Weighted clusters for a compass–Heisenberg-type model on a four-coordinated tetragonal net, K = (−1, −1), J = 0.1

Spins 1/2 with Pauli matrices σ = (X, Y, Z) sit on an infinite four-coordinated tetragonal net. Its 3D cell has four sites (A1 to A4), and A4(0,0,−1) is A4 shifted by (0,0,−1) cells. Each cell's eight bonds form two symmetry classes:
class 1, K₁ = −1: x-bonds A1–A2, A3–A4; y-bonds A1–A4(0,0,−1), A2–A3 (making chains)
class 2, K₂ = −1: z-bonds A1–A3(−1,0,1), A1–A3(−1,0,−1), A2–A4(0,1,1), A2–A4(0,1,−1) (making chains)
H = Σ K σᵞᵢσᵞⱼ + J Σ σᵢ·σⱼ counts each bond once, with J = 0.1. Here γ is the bond's own axis. Bound the ground-state energy per site, e.

Bounds are rounded outwards (lower ones down, upper ones up), and a tiny safety margin can shift even round values. Unless stated otherwise, gaps and percentages come from the printed numbers.

Let k₁, k₂ be the means of ⟨σᵞσᵞ⟩ over each class and c₁, c₂ those of ⟨σ·σ⟩ over each class. Then e = −k₁ − k₂ + 0.1 c₁ + 0.1 c₂. A symmetry that permutes the bonds' axes permutes X, Y and Z with them, by a rotation that includes time reversal if the permutation is odd. One bond is diagonal in Bell states, with levels 0.7, 1.1, −0.9, −0.9. Term by term, e ≥ −2 × 0.9 = −1.8000.

Any state bounds e from above. These repeat a unit along the given cell vectors, perhaps with commuting or disjoint gates on top, so that interval arithmetic can evaluate them on the infinite lattice.
optimized unit | repeated by | e ≤
four unentangled spins | (1,0,0) (0,1,0) (0,0,1) | −1 + 10⁻⁶
four spins with 8 commuting gates exp(−iθSᶻSᶻ), one a bond, in local axes | (1,0,0) (0,1,0) (0,0,1) | −1.0822
one 12-site cluster | (1,0,0) (0,1,2) (0,1,−1) | −1.0416
one 12-site cluster joined by three 4-site gates | (1,0,0) (0,1,0) (0,0,3) | −1.0764

For Anderson's cluster bound, spread one cell's total couplings, −4 for k₁, −4 for k₂, 0.4 for c₁ and 0.4 for c₂, over the matching terms in a cluster, to make an operator W. Averaged over its symmetry copies, ⟨W⟩ = 4e in the ground state, so e ≥ λ/4 for its lowest eigenvalue λ. The weights can be tuned, and other terms added with weights that cancel over equivalent places, since neither changes that average. These are five of 35 clusters tried with tuned weights, each the best trade-off of bound and simplicity in its size range, except IV, picked as a weaker contrast:
I, a class-2 bond with four of its six neighbours: A1, A3(−1,0,1), A2, A2(−1,0,1), A4(0,0,−1), A4(−1,0,1)
II, a class-2 bond with its six neighbours: A1, A3(−1,0,1), A2, A2(−1,0,1), A1(0,0,2), A3(−1,0,−1), A4(0,0,−1), A4(−1,0,1)
III, a class-2 bond with its six neighbours and two further sites: A1, A3(−1,0,1), A2, A2(−1,0,1), A1(0,0,2), A3(−1,0,−1), A4(0,0,−1), A4(−1,0,1), A2(−1,0,−1), A2(0,0,2)
IV, a decagon: A1, A2, A3, A4, A1(0,0,1), A3(−1,0,0), A4(−1,0,0), A1(−1,0,1), A2(−1,0,1), A3(−1,0,1)
V, a class-2 bond with its six neighbours and four further sites: A1, A3(−1,0,1), A2, A2(−1,0,1), A1(0,0,2), A3(−1,0,−1), A4(0,0,−1), A4(−1,0,1), A4(0,0,1), A4(−1,0,−1), A2(0,−1,0), A2(−1,−1,0)

The table has certified lower bounds on e, with the number of free weights in brackets. The gap is from a row's best bound to the best trial state's energy, relative to that energy's magnitude, 1.0822.
cluster | sites | bonds by class | equal weights | tuned weights | added pair terms | added four-site terms | gap | seconds
I | 6 | 4+1 | −1.1331 | −1.1331 (2) | −1.1331 (5) | none free | 4.7% | 0.2
II | 8 | 4+3 | −1.1284 | −1.1095 (4) | −1.0966 (16) | not run | 1.3% | 0.5
III | 10 | 6+3 | −1.1285 | −1.1020 (6) | −1.0914 (36) | not run | 0.85% | 2
IV | 10 | 8+2 | −1.3107 | −1.2437 (2) | −1.2313 (8) | not run | 14% | 0.5
V | 12 | 6+7 | −1.1828 | −1.1020 (10) | −1.0903 (50) | not run | 0.75% | 23
On V, tuned weights close 80% of the gap from −1.1828 and added pair terms 12%. The 8 sites of II beat the 10 of IV by 0.1347.

Number the sites of III from 1 to 10. Each row's terms share its weight evenly.
for | terms | equal weight | mean in a ground state of that W | tuned weight
k₁ | 1–3, 2–4 | −4/3 | 0.283 | −1.9
k₁ | 1–7, 2–8 | −4/3 | 0.292 | −1.9
k₁ | 5–10, 6–9 | −4/3 | 0.517 | −0.2
k₂ | 1–2 | −4/3 | 0.836 | −2.7
k₂ | 1–6, 2–5 | −8/3 | 0.816 | −1.3
c₁ | 1–3, 2–4 | 2/15 | −0.310 | 0.2
c₁ | 1–7, 2–8 | 2/15 | −0.282 | 0.2
c₁ | 5–10, 6–9 | 2/15 | 0.050 | 0
c₂ | 1–2 | 2/15 | 0.784 | 0.2
c₂ | 1–6, 2–5 | 4/15 | 0.750 | 0.2
Equal weights let k₁ be 0.283 on 1–3 but 0.517 on the equivalent 5–10. Tuning gives these two terms the weights −0.95 and −0.10, and both means become 0.274 in a mixture of the tuned W's lowest states. With these rounded weights, interval Cholesky factorization proves W ≥ −4.4101, so e ≥ −1.1026. The table's −1.1020 comes from a separate certificate, with the weights tuned to seven decimals.

That optimum still tells apart operators that the lattice makes equivalent. Added terms equalize the sets (a) and (b) in turn, each the best of up to four tried, using four of the 30 further free weights.
set | added terms | mean just before its turn | weight
(a) | Z₁Z₈, Z₂Z₇ | −0.867 | −0.37
(a) | Z₁Z₉, Z₂Z₁₀ | −0.801 | 0.77
(a) | Z₃Z₆, Z₄Z₅ | −0.903 | −0.4
(b) | X₂X₄, Y₁Y₃ | 0.195 | −0.24
(b) | X₁X₇, Y₂Y₈ | 0.229 | −0.26
(b) | X₆X₉, Y₅Y₁₀ | 0.287 | 0.5
The ten earlier weights are now −2.26, −2.22, 0.48, −2.51, −1.49, 0.54, 0.53, −0.67, 0.29, 0.11. With this rounding, W ≥ −4.3727, so e ≥ −1.0932, a gain of 0.0094. With unrounded weights, the two steps bring 35% and 65% of the gain. The table's −1.0914 comes from a separate certificate, with all 36 free weights tuned to seven decimals.

The best lower bound is the table's entry for V with added pair terms, whose certificate isn't printed. So −1.0903 ≤ e ≤ −1.0822, which is 0.0822 to 0.0903 below the unentangled state's −1. Diagonalizing 16 sites with periods (1,0,0) (0,1,2) (0,1,−2) gives an uncertified −1.0819, which the upper bound rules out for the infinite lattice.
uncertified mean | optimum of cluster V | best trial state | difference × coefficient in e
k₁ | 0.2422 | 0.2008 | 0.0414
k₂ | 0.8897 | 0.9176 | −0.0279
c₁ | −0.4549 | −0.5563 | −0.0101
c₂ | 0.8714 | 0.9176 | 0.0046
The last column adds up to 0.0080, which differs from cluster V's gap of 0.0081 owing to rounding.

Retuning cluster III, without added terms, at other values of J gives these bounds, beside its uncertified means:
J | e ≥ | k₁ | k₂ | c₁ | c₂
−0.5 | −2.0919 | 0.20 | 0.93 | 0.97 | 0.97
−0.3 | −1.7072 | 0.23 | 0.91 | 0.96 | 0.95
−0.1 | −1.3314 | 0.28 | 0.86 | 0.93 | 0.90
0.3 | −1.0315 | 0.17 | 0.95 | −0.65 | 0.91
0.5 | −1.0001 | 0.36 | 0.28 | −0.28 | −0.44
0.9 | −1.7848 | −0.35 | −0.27 | −1.30 | −1.38
Used as a trial state at another J, the original ground state has energy e + (c₁ + c₂)(J − 0.1), which can't be below that row's bound. Since e ≤ −1.0822, J = 0.3 gives c₁ + c₂ ≥ (−1.0315 + 1.0822)/0.2 ≥ 0.253 and J = −0.1 gives c₁ + c₂ ≤ (−1.3314 + 1.0822)/(−0.2) ≤ 1.246.